The 1sσ level of OH⁸⁺ at R = 0.15 bohr

An electron in ℝ³ has H = −½Δ − 8/r_A − 1/r_B in atomic units, with A and B fixed 0.15 apart. In ξ = (r_A+r_B)/0.15 and η = (r_B−r_A)/0.15, 1sσ has axial angular momentum m = 0, no node in ξ and no node in η. We enclose the 1sσ eigenvalue E.

Bounds are rounded outwards (lower ones down, upper ones up). Gaps and percentages come from the printed numbers, unless stated otherwise.

At R = 0 the level is the 1s state of charge 9, at −81/2. At large R, 1sσ becomes A's n = 1 parabolic state with n₁ = 0, n₂ = 0, at −32.

With E = −(800/9)p², 2r_Ar_B(H−E) splits into
X = −∂(ξ²−1)∂ + p²(ξ²−1) − 1.35ξ on ξ > 1 and Y = −∂(1−η²)∂ + p²(1−η²) − 1.05η on |η| < 1.
Let α be X's lowest eigenvalue, and β Y's lowest. Both grow with p, and they cancel at the p of 1sσ. So any p and λ with α ≥ λ ≥ −β prove E ≥ −(800/9)p², and the reverse inequalities prove the reverse.

For a lower bound take p = 0.65 and λ = −0.09, and put ν = 1.35/2p = 27/26 and x = 1.3(ξ−1). Expand in Laguerre functions, f = e^(−x/2) Σ cₖLₖ(x). X is the diagonal 2.6(k+1/2) − ν(ν−1) − 1.35, plus D†D with D = x d/dx + x/2 − 1/26. D†D is a sum of squares that link neighbouring k. Dropping the squares that reach k ≥ 2 can only lower X + 0.09. It leaves a diagonal tail ≥ 5.20 and this form, exact in the proof and rounded here:
(5.917×10⁻⁵)c₀² + 2.600c₁² + (0.03846c₀ + c₁)².
Gaussian elimination, here and below on the exact form, gives the pivots 0.00154 (c₀), 2.64 (c₁). Each negative one counts an eigenvalue under λ, and with no negative pivot, α ≥ −0.09.

On series Σ (2l+1)uₗPₗ(η) of Legendre polynomials, Y − 0.09 has the form Σ [(2l+1)(l²+l−1.14)uₗ² + 1.05(l+1)(uₗ−uₗ₊₁)² + 0.4225(l+1)(l+2)(uₗ−uₗ₊₂)²/(2l+3)]. Dropping the squares that reach l ≥ 4 leaves a tail ≥ 18.86 and this symmetric 4×4 band matrix:
l | diagonal | to l+1 | to l+2 | pivot
0 | 0.1917 | −1.05 | −0.2817 | 0.192
1 | 6.237 | −2.1 | −0.507 | 0.485
2 | 29.83 | −3.15 | – | 2.04
3 | 79.68 | – | – | 55.4
With no negative pivot, β ≥ 0.09 and E ≥ −(800/9)(0.65)² ≥ −37.56.

For an upper bound keep every square, but set the coefficients with k ≥ 2 or l ≥ 4 to zero, which can only raise α and β. At p = 0.648, λ = −0.095 and ν = 25/24, X + 0.095 gives
−0.002403c₀² + 2.590c₁² + (0.04167c₀ + c₁)² + (−0.9583c₁)²,
which is about −0.00067 at (c₀, c₁) = (1, 0), so α < −0.095. Y − 0.095 gives Σ [(2l+1)(l²+l−1.145)uₗ² + 1.05(l+1)(uₗ−uₗ₊₁)² + 0.419904(l+1)(l+2)(uₗ−uₗ₊₂)²/(2l+3)], which is about −0.21 at (u₀, u₁, u₂, u₃) = (29, 5, 1, 0). So β < 0.095 and E < −37.32.

Keeping N Laguerre and L Legendre terms, and tuning p, gives these bounds on E. The spreads are the distances between the two bounds on α, and on β, at the true p.
N | L | α spread | β spread | lower | upper | gap/(−E) | time
0 | 0 | – | – | −105 | none | – | 8 ms
2 | 2 | 9×10⁻⁵ | 0.3 | −49.7 | −37.1 | 34% | 10 ms
2 | 4 | 9×10⁻⁵ | 0.0003 | −37.509 | −37.497 | 0.032% | 20 ms
3 | 6 | 1×10⁻⁵ | 2×10⁻⁸ | −37.49886 | −37.49858 | 0.00075% | 8 ms
4 | 6 | 2×10⁻⁶ | 2×10⁻⁸ | −37.498705 | −37.498657 | 0.00013% | 7 ms
5 | 6 | 4×10⁻⁷ | 2×10⁻⁸ | −37.498681 | −37.498670 | 2.9×10⁻⁵% | 6 ms
6 | 6 | 9×10⁻⁸ | 2×10⁻⁸ | −37.4986757 | −37.4986727 | 8.0×10⁻⁶% | 8 ms
The first row, with no squares, solves 2p + 0.675/p − 0.455625/p² = 2.4. With long cuts but one whole group of squares omitted, the bound is −65.4 without 1.05(1−η) (74% too low), −47.0 without p²(1−η²) (25% too low) and −37.529 without D†D (0.081% too low).

Uncertified, the eigenfunctions of X and Y for 1sσ have ⟨ξ⟩ = 1.784, ⟨ξ²⟩ = 3.795, ⟨η⟩ = 0.335 and ⟨η²⟩ = 0.383. So ⟨1/r_A⟩ = (40/3)(1.784 + 0.335)/(3.795 − 0.383) = 8.28, ⟨1/r_B⟩ = (40/3)(1.784 − 0.335)/(3.795 − 0.383) = 5.66. Their unrounded values give ⟨−½Δ⟩ = 34.4 and, by the virial theorem, dE/dR = 20.

Changing B's charge at R = 0.15, cuts that reach a gap of 0.01% before rounding give:
Z_B | p | N | L | E
0 | 0.60 | 1 | 5 | [−32.001, −31.999]
0.25 | 0.61 | 1 | 5 | [−33.347, −33.343]
0.5 | 0.62 | 2 | 5 | [−34.709, −34.708]
0.75 | 0.64 | 2 | 5 | [−36.095, −36.092]
1 | 0.65 | 2 | 5 | [−37.501, −37.497]
1.25 | 0.66 | 2 | 5 | [−38.928, −38.924]
1.5 | 0.67 | 3 | 5 | [−40.374, −40.372]
The lowest m = 0 level is concave in Z_B, with slope −⟨1/r_B⟩, so the chords beside 1 prove 5.60 ≤ ⟨1/r_B⟩ ≤ 5.73.